Bounding an observable with 2-RDM conditions: one C=C bond and one C–C π bond of [3]dendralene with its C3–C5–C6–H13 dihedral at 80°

[3]dendralene (C₆H₈, SMILES C=CC(=C)C=C, with its heavy atoms numbered from the left), turned about its C5–C6 bond so that the dihedral C3–C5–C6–H13 is 80° (from 1°). Bond lengths in Å: C3–C4 1.34; C5–C6 1.33. We keep 6 electrons in 6 atom-centred combinations of RHF/6-31G orbitals, and freeze the other 38. They are 1 = sp(C3→C4), 2 = sp(C4→C3), 3 = p(C5), 4 = p(C6), 5 = p(C3), 6 = p(C4).

H = Σ h_pq E_pq + ½ Σ (pq|rs)(E_pq E_rs − δ_qr E_ps), where E_pq = a_p†a_q + b_p†b_q, and a and b annihilate up and down electrons. Our bounds are for this finite model, defined by these rounded integrals, with h_pq = h_qp, (pq|rs) = (qp|rs) = (rs|pq) and all others zero. Repulsion integrals under 3 were replaced by their mean field. All energies are in millihartree.
h11 = −2422, h22 = −2293, h33 = −1698, h44 = −1372, h55 = −2157, h66 = −1982, h12 = −652, h13 = 25, h14 = −5, h15 = −9, h16 = −2, h23 = −26, h24 = −7, h25 = 6, h26 = 6, h34 = −102, h35 = −89, h36 = 3, h45 = 3, h46 = 3, h56 = −126
(11|11) = 859, (11|22) = 551, (11|33) = 302, (11|44) = 193, (11|55) = 638, (11|66) = 400, (22|22) = 831, (22|33) = 231, (22|44) = 155, (22|55) = 405, (22|66) = 604, (33|33) = 627, (33|44) = 330, (33|55) = 314, (33|66) = 206, (44|44) = 603, (44|55) = 203, (44|66) = 143, (55|55) = 628, (55|66) = 328, (66|66) = 583
(12|12) = 16, (15|15) = 75, (16|16) = 3, (25|25) = 3, (26|26) = 72, (34|34) = 5, (35|35) = 3, (56|56) = 6
(11|12) = 20, (11|13) = 16, (11|14) = 8, (11|34) = −4, (11|35) = −12, (11|45) = 3, (11|56) = −10, (22|12) = 25, (22|13) = 9, (22|14) = 5, (22|24) = −3, (22|25) = −3, (22|34) = −3, (22|35) = −5, (22|46) = 5, (22|56) = −8, (33|13) = −5, (33|23) = −4, (33|34) = −15, (33|35) = −6, (33|56) = −5, (44|13) = −3, (44|24) = −3, (44|34) = −14, (44|35) = −3, (44|45) = 3, (44|46) = 3, (55|13) = 7, (55|14) = 4, (55|15) = 4, (55|34) = −4, (55|35) = −7, (55|45) = 3, (55|56) = −14, (66|12) = 4, (66|13) = 5, (66|14) = 3, (66|26) = −3, (66|35) = −3, (66|46) = 4, (66|56) = −11
(12|56) = 6, (13|15) = −4, (15|16) = 6, (15|25) = 4, (15|26) = 23, (16|25) = 3, (16|26) = 5, (25|26) = 6

We want two-sided bounds on A = d4, the probability that p(C6) is doubly occupied, in the lowest singlet. Which conditions matter for it? The variational 2-RDM (two-electron reduced density matrix) lower bound, or bootstrap, is a semidefinite program. Its unknowns are the one- and two-body moments (expectation values), and it minimizes ⟨H⟩ under conditions that the true state meets. The moments that it finds, the minimizer, need not be those of any state. They can be taken real, and averaged over spin rotations. We start with the sum rules ⟨N⟩ = 6, ⟨E_pq N⟩ = 6⟨E_pq⟩ and ⟨S²⟩ = 0, and with ⟨O†O⟩ ≥ 0 for every O that removes two electrons (the P condition), adds two (Q) or moves one (G). To bound A, we minimize ⟨A⟩ or ⟨−A⟩ instead, with the ceiling ⟨H⟩ ≤ −8526.30, which is just above the energy of the trial state. At each step we try further conditions, going on to larger ones, up to a limit, if none gains much. We shortlist them by their results, and from that list keep the cheapest that narrows the range at least three quarters as much as the best. Tables also give the gain in the energy bound.

For orbital 1, say, α1 = a1†a1, β1 = b1†b1, α1′ = 1 − α1, n1 = E11, m1 = 2 − n1, q1 = n1 − 1, S1 is its spin, and s1 and d1 project on single and double occupation. A configuration lists the number of electrons in each orbital. We compare with a trial state, here the lowest singlet eigenvector, at −8526.303. Its main configurations, with their weights rounded down, are 111111 25.4%, 021111 10.1%, 201111 9.8%, 111102 6.7%, 111120 5.3%, 110211 5.0%. Numbers are computed in floating point unless they are called proved. Proved bounds are rounded outwards. Unproved energies and gains can be off by 1 in their last digit, as we round them so that they add up. Working uses the printed numbers, an expectation value given without working uses the unrounded moments, and a 0 may be a small number rounded.

The trial state has ⟨A⟩ = 0.1487. Adding λA to H, made Hermitian, would change its energy by λ⟨A⟩ − ½χλ² to second order, with χ = 0.574 per hartree. So actual states with a small extra energy g can shift ⟨A⟩ by about √(2χg). P, Q and G bound the energy by −8530.162, which is g = 3.862 below the ceiling, and that suggests a range of ±0.0666. Diagonalizing H + λA for all λ shows that actual singlet states within that g shift it by −0.0602 and +0.0724 at most.

Step 1. The range is 0.0862 to 0.2184, a width of 0.1322. We always look at the end that is further from the trial state's value. Here that is the upper end, the minimizer of ⟨−A⟩. We show a few of the moments, rounded, in units of 10⁻⁵. We mostly pick ones that differ a lot from the trial state's, or that A or a test below depends on.
moment | meaning | trial state | minimizer
d4 | p(C6) doubly occupied | 14872 | 21844
q3 | excess electrons in p(C5) | −3026 | −10301
q4 | excess electrons in p(C6) | 3228 | 12134
S1·S6 | spin correlation of sp(C3→C4) and p(C4) | −2053 | −2626
E43 | an electron from p(C5) to p(C6) | 83690 | 86009
E43m3 | an electron from p(C5) to p(C6), times holes in p(C5) | 44030 | 50379
E43n4 | an electron from p(C5) to p(C6), times electrons in p(C6) | 44283 | 51521
Against the trial state, the minimizer changes the terms of H that move no electrons by +4.19. Among the others, it saves most on moving an electron from p(C5) to p(C6) (−6.08), then an electron from p(C5) to p(C3) (−2.98).

In the first two steps we search separately for broken equations ⟨[H, E_pq]⟩ = 0, and may reserve a numbered test for one of them, even if other kinds of test promise more. To find the other numbered tests, we scan thousands of simple inequalities at the minimizer, and pick a few that it breaks, favouring short ones with a large estimated gain. For contrast, we sometimes add one that it meets.

(1) An eigenstate's energy doesn't change to first order when p(C6) is rotated into p(C5), so ⟨[H, E34]⟩ = 0. We write out the commutator's largest terms, with the moments as plain numbers, and add the others last.
⟨[H, E34]⟩ = ⟨320 E43 − 287 E43m3 − 263 E43n4 − 127.5 q4 + 127.5 q3 − 15 s3 + 14 s4 + …⟩ = 320(0.86009) − 287(0.50379) − 263(0.51521) − 127.5(0.12134) + 127.5(−0.10301) − 15(0.6685) + 14(0.68447) + (−17.335) ≈ −51.244, which is impossible.

Erdahl's T2 condition is ⟨O†O + OO†⟩ ≥ 0 for any sum O of products of a creator followed by two annihilators. The three-body terms cancel.
(2) This tests the amplitude for moving an electron from sp(C4→C3) to p(C5) with the T2 operators u = b6†a1a2, v = b6†a1a3 and w = b6†a1a4, writing (u,v) for ⟨u†v + vu†⟩.
(u,u) = ⟨α1α2β6′ + α1′α2′β6⟩ = ⟨β6 + α1α2 − α1β6 − α2β6⟩ = 50592 + 262 − 27781 − 22966 = 107
(v,v) = ⟨α1α3β6′ + α1′α3′β6⟩ = ⟨β6 + α1α3 − α1β6 − α3β6⟩ = 50592 + 22459 − 27781 − 21486 = 23784
(w,w) = ⟨α1α4β6′ + α1′α4′β6⟩ = ⟨β6 + α1α4 − α1β6 − α4β6⟩ = 50592 + 28106 − 27781 − 30593 = 20324
(u,v) = ⟨a3†a2α1 − a3†a2β6⟩ = 2137 − 630 = 1507
(u,w) = ⟨a4†a2α1 − a4†a2β6⟩ = 2399 − 1453 = 946
(v,w) = ⟨a4†a3α1 − a4†a3β6⟩ = 21519 − 21284 = 235
For O = 18u − v − w, (O,O) = 324(107) + 23784 + 20324 − 36(1507) − 36(946) + 2(235) = −9062, which is impossible. The trial state gives 16122.

T1 is like T2, but for products of three annihilators. Braces limit O to some orbitals. Three sets in braces give the orbitals for each of O's three factors. Doublet or quartet limits O to that spin. We can ask that a few orbitals have a positive reduced density matrix, with only the electron numbers and spins that the other orbitals can complete. Its higher moments are new unknowns, shared with any other condition on those orbitals. The Brillouin conditions are ⟨[H, E_pq]⟩ = 0, which holds in any eigenstate.
A condition's cost is its number of Lagrange multipliers: one for an equation or inequality, and r(r + 1)/2 for each spin block with r rows, which makes 2034 for P, Q and G.
To search for good orbitals for a type of condition, we estimate the gains of many choices for the end that we look at, solve with up to three of the most promising, and list the best for that end. Other candidates may just take the orbitals of a numbered test. In all we solve with 12 conditions, and list 8.
condition | cost | energy gain | least ⟨A⟩ | greatest ⟨A⟩ | width
(2) alone | 1 | 0.034 | 0.0865 | 0.2181 | 0.1316
(1) alone | 1 | 0.000 | 0.1043 | 0.1924 | 0.0881
Brillouin conditions | 15 | 0.000 | 0.1074 | 0.1880 | 0.0806
T2 on {6}†{1}{2,3,4} | 27 | 0.044 | 0.0866 | 0.2181 | 0.1315
quartet T1 on {1,2,4,5,6} | 55 | 0.408 | 0.0895 | 0.2148 | 0.1253
density matrix of {3,4,5} | 105 | 0.628 | 0.0915 | 0.2126 | 0.1211
quartet T2 on {3,4,5,6} | 300 | 0.936 | 0.0944 | 0.2095 | 0.1151
density matrices of {1,2,3}, {3,4,5} and {3,5,6} | 315 | 0.978 | 0.0949 | 0.2092 | 0.1143
The Brillouin conditions close 0% of the energy gap, but 39% of the range. We keep (1) alone.

Step 2. We look at the lower end, the minimizer of ⟨A⟩. The unit is now 10⁻⁴.
moment | meaning | trial state | minimizer
d4 | p(C6) doubly occupied | 1487 | 1043
S3·S5 | spin correlation of p(C5) and p(C3) | −648 | −1106
S4·S6 | spin correlation of p(C6) and p(C4) | −835 | −1335
E53 | an electron from p(C5) to p(C3) | 2957 | 3240
E54 | an electron from p(C6) to p(C3) | −33 | 268

(3) An eigenstate's energy doesn't change to first order when p(C6) is rotated into p(C4), so ⟨[H, E64]⟩ = 0.
⟨[H, E64]⟩ = ⟨−413 E64 + 440 E64n6 + 460 E64m4 − 12 E65 + 72 E24E62 + 14 E43E64 − 160 E54 + …⟩ = −413(−0.2395) + 440(−0.1317) + 460(−0.1195) − 12(0.8703) + 72(0.1191) + 14(−0.3385) − 160(0.0268) + 6.8 ≈ −18.1, which is impossible.

(4) This tests the amplitude for moving an electron from p(C6) to p(C3) with the T2 operators u = b4†a5a6, v = b4†a1a2 and w = b3†a3a6.
(u,u) = ⟨β4′α5α6 + β4α5′α6′⟩ = ⟨β4 − β4α5 − β4α6 + α5α6⟩ = 104
(v,v) = ⟨α1α2β4′ + α1′α2′β4⟩ = ⟨β4 + α1α2 − α1β4 − α2β4⟩ = 13
(w,w) = ⟨α3β3′α6 + α3′β3α6′⟩ = ⟨β3 − α3β3 + α3α6 − β3α6⟩ = 4291
(u,v) = ⟨a5†a6†a2a1⟩ = −10
(u,w) = ⟨−a5†b3†b4a3⟩ = −663
(v,w) = 0
For O = 7u + 4v + w, (O,O) = 49(104) + 16(13) + 4291 + 56(−10) + 14(−663) + 8(0) = −247, which is impossible. The trial state gives 778.

(5) X = q1 + q2, the electrons in sp(C3→C4) and sp(C4→C3) less 2, takes integer values, so X² ≥ X.
⟨X⟩ = ⟨q1 + q2⟩ = 57 + (−9) = 48
⟨X²⟩ = ⟨2 − s1 − s2 + 2 q1q2⟩ = 20000 − 5545 − 5549 + 2(−4425) = 56
⟨½X(X − 1)⟩ = ½(56) − ½(48) = 4, so it holds. The trial state gives 7.8.

T2′ extends T2 by letting each of its two squares add its own single annihilators, on any of the same orbitals, to O.
We solve with 13 conditions, and list 8.
condition | cost | energy gain | least ⟨A⟩ | greatest ⟨A⟩ | width
(4) alone | 1 | 0.000 | 0.1046 | 0.1924 | 0.0878
(3) alone | 1 | 0.000 | 0.1068 | 0.1887 | 0.0819
Brillouin conditions | 15 | 0.000 | 0.1074 | 0.1880 | 0.0806
density matrix of {3,4,5} | 105 | 0.628 | 0.1087 | 0.1891 | 0.0804
density matrices of {1,2,3}, {3,4,5} and {3,4,6} | 315 | 1.001 | 0.1114 | 0.1871 | 0.0757
T2 on {3,4}†{2,6}{1,3,5} | 378 | 0.261 | 0.1062 | 0.1912 | 0.0850
T2′ on {3,5,6}†{3,4}{3,4,5} | 573 | 0.476 | 0.1082 | 0.1902 | 0.0820
T2 on {3,4,5,6}†{3,4}{3,4,5} | 606 | 0.638 | 0.1093 | 0.1894 | 0.0801
The Brillouin conditions close 0% of the energy gap, and 9% of the range. We keep the density matrices of {1,2,3}, {3,4,5} and {3,4,6}.

Step 3. We look at the upper end, the minimizer of ⟨−A⟩.
moment | meaning | trial state | minimizer
d4 | p(C6) doubly occupied | 1487 | 1871
s4 | p(C6) singly occupied | 7348 | 6775
q3q4 | excess electrons in p(C5) times excess electrons in p(C6) | −2403 | −2887
S3·S4 | spin correlation of p(C5) and p(C6) | −5011 | −4599
E43 | an electron from p(C5) to p(C6) | 8369 | 8796

(6) This tests the amplitude for moving an electron from sp(C3→C4) to p(C6) with the T1 operators u = a3a4a5, v = a1a2a6 and w = a1a3a5.
(u,u) = ⟨α3α4α5 + α3′α4′α5′⟩ = ⟨1 − α3 − α4 − α5 + α3α4 + α3α5 + α4α5⟩ = 8
(v,v) = ⟨α1α2α6 + α1′α2′α6′⟩ = ⟨1 − α1 − α2 − α6 + α1α2 + α1α6 + α2α6⟩ = 8
(w,w) = ⟨α1α3α5 + α1′α3′α5′⟩ = ⟨1 − α1 − α3 − α5 + α1α3 + α1α5 + α3α5⟩ = 2031
(u,v) = 0
(u,w) = ⟨a4†a1 − a4†a1α3 − a4†a1α5⟩ = −135
(v,w) = ⟨a2†a6†a5a3⟩ = 65
For O = 13u − 6v + w, (O,O) = 169(8) + 36(8) + 2031 − 156(0) + 26(−135) − 12(65) = −619, which is impossible. The trial state gives 454.

We solve with 13 conditions, and list 7.
condition | cost | energy gain | least ⟨A⟩ | greatest ⟨A⟩ | width
(6) with any coefficients | 6 | 0.036 | 0.1115 | 0.1867 | 0.0752
Brillouin conditions | 15 | 0.013 | 0.1141 | 0.1834 | 0.0693
T2′ on {4,5}†{1,4}{2,4} | 274 | 0.073 | 0.1117 | 0.1864 | 0.0747
T1 on {1,3}{5,6}{2,3,4} | 308 | 0.225 | 0.1128 | 0.1854 | 0.0726
T2′ on {1,2,4} | 606 | 0.058 | 0.1118 | 0.1867 | 0.0749
density matrix of {1,2,3,6} | 860 | 1.281 | 0.1213 | 0.1778 | 0.0565
T1 on {2,5}{1,2,4,5}{1,3,4,5,6} | 1008 | 1.316 | 0.1216 | 0.1774 | 0.0558
We keep the density matrix of {1,2,3,6}.

Step 4. We look at the upper end, the minimizer of ⟨−A⟩.
moment | meaning | trial state | minimizer
d4 | p(C6) doubly occupied | 1487 | 1778
s4 | p(C6) singly occupied | 7348 | 6910
S3·S4 | spin correlation of p(C5) and p(C6) | −5011 | −4714
E43 | an electron from p(C5) to p(C6) | 8369 | 8725
E53 | an electron from p(C5) to p(C3) | 2957 | 2993

A triangle inequality says that the probabilities of an occupation pattern on three spin orbitals and of its opposite have a nonnegative sum.
We solve with 20 conditions, and list 9.
condition | cost | energy gain | least ⟨A⟩ | greatest ⟨A⟩ | width
Brillouin conditions | 15 | 0.021 | 0.1237 | 0.1751 | 0.0514
T2′ on {1,2} | 81 | 0.000 | 0.1213 | 0.1778 | 0.0565
all triangle inequalities | 440 | 0.000 | 0.1213 | 0.1778 | 0.0565
T2′ on {1,3,4,5,6}†{4}{1,3,4,5} | 1155 | 0.179 | 0.1229 | 0.1762 | 0.0533
doublet T1 on {2,4,6}{2,4,5,6}{1,3,4,5,6} | 1275 | 0.596 | 0.1271 | 0.1715 | 0.0444
T1 on {2,5}{1,2,3,4,6}{1,3,4,5,6} | 1411 | 0.589 | 0.1271 | 0.1717 | 0.0446
all of T1 | 2695 | 1.038 | 0.1327 | 0.1656 | 0.0329
quartet T2 on {1,2,3,5,6}†{1,3,4,5,6}{2,3,4,5,6} | 2850 | 0.829 | 0.1294 | 0.1683 | 0.0389
T2′ on {1,3,5,6} | 2928 | 0.391 | 0.1250 | 0.1741 | 0.0491
We keep all of T1.

For comparison, we add whole conditions to P, Q and G in place of ours.
condition | cost | energy gap | width | width with the Brillouin conditions too
all of T1 | 2695 | 0.615 | 0.0532 | 0.0322
all of T2′ | 30201 | 0.063 | 0.0173 | 0.0105

For the conditions that we kept, the Lagrange multipliers write A and −A as constants plus terms with nonnegative expectation values (sum-of-squares certificates, too long to print). Rounding them and the trial state, checking in exact arithmetic and rounding the result outwards proves 0.1326 ≤ ⟨A⟩ ≤ 0.1656.